A bulk donor with Rashba coupling, in a Zeeman field

In effective atomic units, H = ½p² + 0.2(σ_xp_y − σ_yp_x) − σ_z − 1/r, with Pauli matrices σ. Enclose E, the lowest level with J_z = L_z + σ_z/2 = 1/2 and even parity in z, in the 3D continuum.

Bounds are rounded outwards (lower ones down, upper ones up), and each ε up to which W ≥ 0 is proved is rounded down. Gaps and percentages come from the printed numbers.

Without the attraction, H₀ has the lowest band ½p² − √((0.2p_y)² + (0.2p_x)² + 1²). At its minimum the spin lies along the field, and the energy is E₀ = −1.

Absorbing the coupling into a matrix gauge field costs at most (0.04 + 0.04)/2, so the diamagnetic inequality gives E ≥ −0.5 − 0.04 − 1 = −1.54. Giving 0.48p² to the attraction puts its lowest level in this sector, n = 1, at −0.5/0.96. Then the band of H₀ − 0.48p² starts at −1. Together, E ≥ −1.5209. From above, the trial function e^(−λr) with nℓ, m, spin = 1s, 0, ↑ has ⟨H⟩ = 0.5λ² − λ − 1, and λ = 1 gives E ≤ −1.5.

To prove E ≥ ε, show that H − ε has no negative eigenvalue. For a share t of the kinetic energy, write H − ε = [t(p² + λ²)/2 − 1/r] + W. The bracket is diagonal in the Sturmians, which are Coulomb functions with the common exponent λ and ⟨1/r⟩ = 1. Its entries are tλn − 1, with n = radial nodes + ℓ + 1, so only the first few are negative. If W ≥ 0, then W ≥ WP(PWP)⁻¹PW for any projector P (Aronszajn), and with P on a few Sturmians that leaves a finite matrix. For one function φ, with w = ⟨s, Wφ⟩ on each Sturmian s, the determinant changes sign, so that one negative eigenvalue is lifted, if ⟨φ, Wφ⟩ + Σw²/(tλn − 1) < 0. Sturmians left out of a table have w = 0.

Project on one mixture φ = Σ c·s of Sturmians s, at t = 0.6, λ = 1.3 and ε = −1.511. Then the band of H₀ − 0.3p² starts at −1. That covers ε + tλ²/2 = −1.004. With ⟨X⟩ for ⟨s, Xφ⟩ at λ = 1.3,
  w = ⟨s, Wφ⟩ = 0.52·n·c + 0.666⟨1⟩ + 0.2⟨σ_xp_y − σ_yp_x⟩ − ⟨σ_z⟩.
s (nℓ, m, spin) | c | ⟨1⟩ | ⟨σ_xp_y − σ_yp_x⟩ | ⟨σ_z⟩ | w | tλn − 1 | w²/(tλn − 1)
1s, 0, ↑ | 20 | 17.016 | −1.0000 | 17.016 | 4.517 | −0.22 | −92.74
2s, 0, ↑ | −3 | −15.49 | 0 | −15.49 | 2.054 | 0.56 | 7.534
2p, 1, ↓ | 1 | 1.5385 | −20.000 | −1.5385 | −0.3969 | 0.56 | 0.28
3s, 0, ↑ | 0 | 2.8263 | 0.57735 | 2.8263 | −0.8285 | 1.34 | 0.51
3p, 1, ↓ | 0 | −0.76923 | 4.2426 | 0.76923 | −0.4330 | 1.34 | 0.14
3d, 0, ↑ | 0 | 0 | −0.8165 | 0 | −0.1633 | 1.34 | 0.020
Here Σ cw = 83.78 and the last column sums to −84.26. Their total is negative, which lifts the only negative eigenvalue, so E ≥ −1.511.

Now P takes all Sturmians with n ≤ N. The upper bound is Rayleigh–Ritz's in the same shells, with its own λ, and both are checked in interval arithmetic.
N | functions | λ | t | lower | upper | gap/binding | seconds, given λ
1 | 1 | 1 | 0.969 | −1.525 | −1.5000 | 0.049 | 0.01
2 | 3 | 1.3 | 0.6 | −1.50968 | −1.50870 | 0.0019 | 0.009
3 | 6 | 1.3 | 0.6 | −1.509193 | −1.509112 | 1.6e-4 | 0.009
5 | 15 | 1.3 | 0.6 | −1.50914905 | −1.50914883 | 4.3e-7 | 0.009
The binding energy obeys 0.50914883 ≤ E₀ − E ≤ 0.50914905, and relative gaps use its lower end. The earlier lower bounds fall short of the best upper one by 6.1% (diamagnetic inequality), 2.3% (shared kinetic energy) and 0.36% (mixture).

Perturbation theory from −1/2 adds −1 at first order, and −0.04 (ℓ = 1) at second order. Its total, −1.5400, is below the best lower bound by 6.1% of the binding energy.

At N = 3 and λ = 1.3, a small t leaves more Sturmians with tλn < 1, and a large t makes W ≥ 0 fail sooner:
t | 1/(tλ) | W ≥ 0 is proved up to ε = | lower
0.06 | 12.8 | −1.0507 | none found
0.1 | 7.69 | −1.0845 | none found
0.3 | 2.56 | −1.2535 | −1.50954
0.6 | 1.28 | −1.5070 | −1.509193
0.8 | 0.962 | −1.6760 | −1.677

The best Ritz function's moments (uncertified), with the first trial's in brackets, are ⟨1/r⟩ ≈ 1.01 (1.00), ⟨r⟩ ≈ 1.48 (1.50), ⟨σ_xp_y − σ_yp_x⟩ ≈ −0.0926 (0) and ⟨σ_z⟩ ≈ 0.993 (1.00). The weights of ℓ = 0, 1 and 2 are 0.99661, 0.00335 and 3.4e-5.

Other levels, bounded the same way:
sector | level | lower | upper | level − E ≥ | ≤
J_z = −1/2, even in z | 1 | −1.12984 | −1.12983 | 0.37930 | 0.37932
J_z = 3/2, even in z | 1 | −1.12883 | −1.12882 | 0.38031 | 0.38033
J_z = −3/2, even in z | 1 | −1.05760 | −1.05759 | 0.45154 | 0.45156

Varying the Zeeman field:
Zeeman field | E₀ | binding at least | at most
0 | −0.02 | 0.51856 | 0.51859
0.5 | −0.5 | 0.51454 | 0.51457
1 | −1 | 0.50914 | 0.50915
2 | −2 | 0.50531 | 0.50532
4 | −4 | 0.50291 | 0.50292